A Peierls distortion of the t–J model on the three-leg ladder at n = 1/2

Spin-½ electrons move on an infinite one-dimensional lattice with sites A, B, C, D, E and F in each cell, and the operators c are projected so that no site is doubly occupied. Each cell's bonds, with the far end's cell offset in brackets, are of three types:
  α (legs): A–D, C–F, D–A(1), F–C(1)
  β (legs): B–E, E–B(1)
  γ (rungs): A–B, B–C, D–E, E–F
Coordination numbers are 3 for A, C, D and F, and 4 for B and E.

  H = Σ_bonds [−t T_ij + J(S_i·S_j − (1/4) n_i n_j)],

with T_ij = Σ_σ (c†_iσ c_jσ + h.c.), n_i = n_i↑ + n_i↓ and S_i the spin at i. Here t = 1 and J = 1. There are n = 1/2 electrons per site, or 3 per cell, and e is the ground-state energy per site. A static distortion multiplies t by 1 + u on A–D and C–F, and by 1 − u on D–A(1) and F–C(1), at an elastic cost Ku² per site, with |u| ≤ 1. For which K does the minimum of Φ = e(u) + Ku² provably lie at u ≠ 0, and where?

Bounds on e, Φ and |u| are rounded outwards (lower ones down, upper ones up), and the limits on K down. Gaps come from the printed numbers.

Lower bounds come from Anderson's argument. In a symmetry-averaged state equivalent terms have equal means, so one cell of H − μ Σ n_i has the same mean as any cluster operator h with the same total coefficient for each type of term. That mean is at least the lowest level of h over all particle numbers, or the sum of these if several clusters share h. The equivalent sites are A ~ C ~ D ~ F and B ~ E. At u ≠ 0 only the symmetries that keep the distortion count, so some types split. The coefficients are optimized on the sites A0 B0 D0 E0 A1 (I) and B0 D0 E0 F0 B1 (II), and then on A0 B0 C0 D0 E0 F0 A1 B1 C1 E1, there with T_ij and S_i·S_j allowed on further pairs, in 6 s a point. Sites are named by position, so B1 is site B of cell 1. Upper bounds are from matrix-product states of bond dimension up to 56. The gap between the two is given relative to the energy 0.892 that the undistorted trial state gains over uncorrelated sites, filled at random. At u = 0 these have energy −0.104.

At u = 0, with sites numbered from 1 as listed, the coefficients on five sites, at μ = −0.46, round to
  h on I = −2.38 T_13 − 1.62 T_35 − 0.46 T_24 − 1.28 T_12 − 1.26 T_34 + 1.66 S_1·S_3 + 2.34 S_3·S_5 + 0.1 S_2·S_4 + 1.41 S_1·S_2 + 0.46 S_3·S_4 − 1.27 n_1 n_3 + 0.27 n_3 n_5 − 0.26 n_2 n_4 − 0.74 n_1 n_2 − 0.5 n_3 n_4 + 1.08 n_1 + 1.18 n_3 + 0.06 n_5 + 0.5 n_2 − 0.18 n_4.
  h on II = −1.54(T_13 + T_35)/2 − 1.46(T_23 + T_34)/2 + 1.9(S_1·S_3 + S_3·S_5)/2 + 2.13(S_2·S_3 + S_3·S_4)/2 − 0.24(n_1 n_3 + n_3 n_5)/2 + 0.24(n_2 n_3 + n_3 n_4)/2 − 0.48(n_2 + n_4)/2 − 0.2(n_1 + n_5)/2 + 0.8 n_3.
With 0, 1, 2, … electrons the lowest levels are about 0.00, −2.54, −3.964, −3.968, −3.971, −2.87 on I; 0.00, −1.26, −2.075, −2.074, −2.078, −1.39 on II. The proved minima give e ≥ [−3.9712 − 2.0779 − 0.46 × 3]/6 ≥ −1.239. A separate certificate, not shown, has less rounded coefficients, and its own minima over all particle numbers give −1.237.

At u = 0.5, the coefficients on five sites, at μ = −0.5, round to
  h on I = −3 T_13 − 0.22 T_24 − T_35 − 1.42 T_12 − 1.21 T_34 + 2 S_1·S_3 + 0.09 S_2·S_4 + 2 S_3·S_5 + 1.09 S_1·S_2 + 0.53 S_3·S_4 − 0.5 n_1 n_3 − 0.16 n_2 n_4 − 0.5 n_3 n_5 − 0.88 n_1 n_2 − 0.6 n_3 n_4 + 0.78 n_1 + 1.38 n_3 + 0.36 n_5 + 0.5 n_2 − 0.04 n_4.
  h on II = −0.78 T_13 − T_35 − 1.37(T_23 + T_34)/2 + 0.91 S_1·S_3 + S_3·S_5 + 2.38(S_2·S_3 + S_3·S_4)/2 − 0.09 n_1 n_3 − 0.25 n_3 n_5 + 0.48(n_2 n_3 + n_3 n_4)/2 − 0.52(n_2 + n_4)/2 − 0.13 n_1 + 0.77 n_3 − 0.1 n_5.
The levels are about 0.00, −2.72, −3.853, −3.852, −3.850, −2.33 on I; 0.00, −1.36, −2.216, −2.219, −2.221, −1.46 on II. The proved minima give e ≥ [−3.8528 − 2.2207 − 0.5 × 3]/6 ≥ −1.263. A separate certificate with less rounded coefficients gives −1.262.

The table's other lower bounds, including all those on 10 sites, come from separate certificates that are not shown. Unless stated otherwise, what follows uses the better lower bound in each row.
u | lower bound, 5 sites | lower bound, 10 sites | upper bound | gap
0 | −1.237 | −1.085 | −0.996 | 10%
0.1 | −1.240 | −1.087 | – | –
0.2 | −1.242 | −1.090 | −1.013 | 8.6%
0.3 | −1.246 | −1.096 | −1.025 | 8.0%
0.4 | −1.253 | −1.105 | −1.042 | 7.1%
0.5 | −1.262 | −1.117 | −1.062 | 6.2%
0.6 | −1.274 | −1.132 | −1.085 | 5.3%
0.8 | −1.304 | −1.173 | −1.136 | 4.1%
1 | −1.344 | −1.225 | – | –

The lattice distorts if some trial state has Φ below the lower bound at u = 0:
  u = 0.2: −1.013 is too high
  u = 0.3: −1.025 is too high
  u = 0.4: −1.042 is too high
  u = 0.5: −1.062 is too high
  u = 0.6: −1.085 is too high
  u = 0.8: (−1.085 + 1.136)/0.8² proves it for K < 0.079
So u ≠ 0 for every K < 0.079. The bound from five sites would prove nothing. If the trial energy at u = 0 were exact, the limit would be 0.425.

A symmetry reverses u, and e is concave in u since H is linear in it. So between grid points e lies above the chords of the lower bounds. At K = 0.064 the best trial state has Φ ≤ −1.136 + 0.064 × 0.8² ≤ −1.095.
range of u | slope of the chord | Φ is at least | verdict
0 to 0.1 | −0.02 | −1.087 | excluded
0.1 to 0.2 | −0.03 | −1.088 | excluded
0.2 to 0.3 | −0.06 | −1.091 | excluded
0.3 to 0.4 | −0.09 | −1.0948 | excluded
0.4 to 0.5 | −0.12 | −1.101 | possible
0.5 to 0.6 | −0.15 | −1.109 | possible
0.6 to 0.8 | −0.205 | −1.133 | possible
0.8 to 1 | −0.26 | −1.161 | possible
Solving for the crossings, and rounding outwards, leaves 0.4 ≤ |u| ≤ 1.

At K = 0.044, u = 0.8 gives Φ ≤ −1.107, which leaves 0.5 ≤ |u| ≤ 1. At K = 0.1, u = 0.8 gives Φ ≤ −1.072, which leaves every u. At K = 0.4, u = 0.2 gives Φ ≤ −0.997, which leaves |u| ≤ 0.58.